Intermediate Hamiltonians for the cubic soft-core Coulomb potential

In the continuum in three dimensions, H = −½∇² + V(r) in atomic units, with V(r) = −1/(r³ + 125)^(1/3). Bound the lowest level E with ℓ = 0 and with ℓ = 1, by splitting off a solvable Coulomb Hamiltonian H₀ and projecting the rest on N functions. Errors, in brackets, are relative to the binding energy.

Bounds are rounded outwards (lower ones down, upper ones up), and the Sturmians' κ and Z in the safe direction. Errors come from the printed numbers.

Write H = H₀ + W with W > 0. By Cauchy–Schwarz, W ≥ Σ|i⟩(B⁻¹)ᵢⱼ⟨j| for any N functions, where Bᵢⱼ = ⟨i|1/W|j⟩. Bazley takes H₀'s lowest eigenstates, so the levels are bounded below by those of an N×N matrix, but capped at the first level of H₀ that is left out. Ritz's upper bound uses ⟨i|W|j⟩ in place of B⁻¹. Integrals and eigenvalues are enclosed in interval arithmetic, and errors are measured from the middle of a validated node count's interval. The tables give that matrix's lowest eigenvalue, the cap, and the resulting bounds.

For ℓ = 0, −0.120867310 < E < −0.120867309, and the next level is between −0.05844 and −0.05843. The base potential −1.05/r leaves W = 1.05/r − 1/(125 + r³)^(1/3). H₀'s levels begin −0.55125, −441/3200 and −49/800, and its first two reduced radial functions are r e^(−21r/20) and (1 − 21r/40)r e^(−21r/40). In the first, ⟨1/W⟩ ≈ 2.24239, whose inverse 0.445953 replaces ⟨W⟩ ≈ 0.905502. For N = 2, with normalized functions, B ≈ [[2.242387, −2.013777], [−2.013777, 36.50858]] and B⁻¹ ≈ [[0.469195, 0.0258803], [0.0258803, 0.0288184]].
N | matrix's lowest | cap | lower | Ritz | lower, next level
1 | −0.1053 | −441/3200 | −0.138 (14%) | 0.355 (394%) | −0.1379 (136%)
2 | −0.1247002 | −49/800 | −0.1248 (3.3%) | −0.1192 (1.4%) | −0.0664 (14%)
3 | −0.12450 | −441/12800 | −0.1245 (3.0%) | −0.1193 (1.3%) | −0.0633 (8.3%)
4 | −0.12446 | −0.02205 | −0.1245 (3.0%) | −0.1193 (1.3%) | −0.0628 (7.5%)
6 | −0.12444 | −9/800 | −0.1245 (3.0%) | −0.1193 (1.3%) | −0.0625 (7.0%)
The cap sets the lower bound on E at N = 1.

The deeper base −3.4/r, tuned for N = 6, has the levels −5.78, −1.445 and −289/450. In its lowest state, ⟨1/W⟩ ≈ 0.1344435, whose inverse 7.43807 replaces ⟨W⟩ ≈ 11.3601. For N = 2, with normalized functions, B ≈ [[0.1344435, −0.05315869], [−0.05315869, 0.5884884]] and B⁻¹ ≈ [[7.71357, 0.696774], [0.696774, 1.76221]].
N | matrix's lowest | cap | lower | Ritz | lower, next level
1 | 1.658 | −1.445 | −1.45 (1100%) | 5.59 (4720%) | −1.45 (2380%)
2 | 0.0583 | −289/450 | −0.643 (432%) | 0.166 (237%) | −0.643 (1000%)
3 | −0.1046 | −0.36125 | −0.362 (200%) | −0.090 (26%) | −0.362 (519%)
4 | −0.121200 | −0.2312 | −0.232 (92%) | −0.1197 (0.97%) | −0.232 (297%)
6 | −0.121520 | −289/2450 | −0.12152 (0.54%) | −0.12044 (0.35%) | −0.1180 (102%)
The cap sets the lower bound on E at N = 1, 2, 3 and 4.

Bound Coulomb states are not complete, but the Sturmians Sₙ, which are r e^(−κr) times Laguerre polynomials orthonormal in the weight 1/r, are. With a base −Z/r, they make H₀ + ½κ² diagonal, with entries κ(n + 1) − Z for n = 0, 1, …. Projecting W on Sₙ/r then proves E ≥ −½κ² if that diagonal plus B⁻¹ is positive, and no omitted entry is negative. Any Z ≥ 1 keeps W positive, and Z is taken about as large as the omitted entries allow. The Ritz column uses its own κ, at which −½κ² is its result. For N = 1, κ = 0.525 and Z = 1.05 give the entries −0.525 and 0, and B⁻¹ ≈ 0.600287 lifts the first to 0.075. For N = 2, κ = 0.49188 and Z = 1.47 give the entries −0.97812, −0.48624 and 0.00564. Then B ≈ [[0.9537586, −0.2305826], [−0.2305826, 1.281420]], and the sum [[0.118050, 0.197248], [0.197248, 0.329638]] has determinant 7.0×10⁻⁶.
N | κ | Z | lower | Sturmian Ritz | time
1 | 0.525 | 1.05 | −0.138 (14%) | −0.087 (28%) | 0.3 s
2 | 0.49188 | 1.47 | −0.12098 (0.093%) | −0.1191 (1.5%) | 0.5 s
3 | 0.4916735 | 1.96 | −0.1208715 (0.0035%) | −0.12074 (0.11%) | 0.8 s
4 | 0.4916681 | 2.4 | −0.1208688 (0.0012%) | −0.1208633 (0.0033%) | 1.2 s
6 | 0.49166538 | 3.4 | −0.12086743 (0.00010%) | −0.1208657 (0.0013%) | 2.0 s
From below, two Sturmians beat the best result with six bound states.

For ℓ = 1, −0.0781548064 < E < −0.0781548063, and the next level is between −0.04098 and −0.04097. With the base −1.05/r, H₀'s levels begin −441/3200, −49/800 and −441/12800, and its first two reduced radial functions are r²e^(−21r/40) and (1 − 7r/40)r²e^(−7r/20). In the first, ⟨1/W⟩ ≈ 24.73983, whose inverse 0.0404206 replaces ⟨W⟩ ≈ 0.113812. For N = 2, with normalized functions, B ≈ [[24.73983, −26.17361], [−26.17361, 169.9595]] and B⁻¹ ≈ [[0.0482879, 0.00743629], [0.00743629, 0.00702894]].
N | matrix's lowest | cap | lower | Ritz | lower, next level
1 | −0.09739 | −49/800 | −0.0974 (25%) | −0.0240 (69%) | −0.0613 (50%)
2 | −0.09103 | −441/12800 | −0.0911 (17%) | −0.0742 (5.1%) | −0.0528 (29%)
3 | −0.08897 | −0.02205 | −0.0890 (14%) | −0.0753 (3.7%) | −0.0509 (24%)
4 | −0.08805 | −49/3200 | −0.0881 (13%) | −0.0757 (3.1%) | −0.0501 (22%)
6 | −0.08725 | −441/51200 | −0.0873 (12%) | −0.0760 (2.8%) | −0.0493 (20%)

The deeper base −3.1/r, tuned for N = 6, has the levels −1.20125, −961/1800 and −961/3200. In its lowest state, ⟨1/W⟩ ≈ 0.592888, whose inverse 1.68666 replaces ⟨W⟩ ≈ 2.20588. For N = 2, with normalized functions, B ≈ [[0.592888, −0.245899], [−0.245899, 1.70816]] and B⁻¹ ≈ [[1.79376, 0.258221], [0.258221, 0.622598]].
N | matrix's lowest | cap | lower | Ritz | lower, next level
1 | 0.4854 | −961/1800 | −0.534 (583%) | 1.01 (1390%) | −0.534 (1200%)
2 | −0.02013 | −961/3200 | −0.301 (285%) | 0.0156 (120%) | −0.301 (635%)
3 | −0.07460 | −0.1922 | −0.193 (147%) | −0.0720 (7.9%) | −0.193 (371%)
4 | −0.0781318 | −961/7200 | −0.1335 (71%) | −0.078086 (0.088%) | −0.1335 (226%)
6 | −0.07815976 | −961/12800 | −0.0781598 (0.0064%) | −0.0781499 (0.0063%) | −0.0751 (83%)
The cap sets the lower bound on E at N = 1, 2, 3 and 4.

With Sturmians, the entries are κ(n + 2) − Z. For N = 1, κ = 0.39608 and Z = 1.18 give the entries −0.38784 and 0.00824, and B⁻¹ ≈ 0.387852 lifts the first to 0.000012. For N = 2, κ = 0.395411 and Z = 1.58 give the entries −0.789178, −0.393767 and 0.001644. Then B ≈ [[1.21894083, −0.240561325], [−0.240561325, 1.33887195]], and the sum [[0.06136605, 0.1528212], [0.1528212, 0.3805885]] has determinant 8.9×10⁻⁷.
N | κ | Z | lower | Sturmian Ritz | time
1 | 0.39608 | 1.18 | −0.07844 (0.36%) | −0.0684 (12%) | 0.2 s
2 | 0.395411 | 1.58 | −0.078175 (0.026%) | −0.078099 (0.071%) | 0.5 s
3 | 0.395377 | 1.97 | −0.0781615 (0.0086%) | −0.078126 (0.037%) | 0.9 s
4 | 0.3953654 | 2.3 | −0.0781569 (0.0027%) | −0.078138 (0.022%) | 1.3 s
6 | 0.39536029 | 3.1 | −0.078154880 (0.000094%) | −0.07815401 (0.0010%) | 2.5 s
From below, four Sturmians beat the best result with six bound states.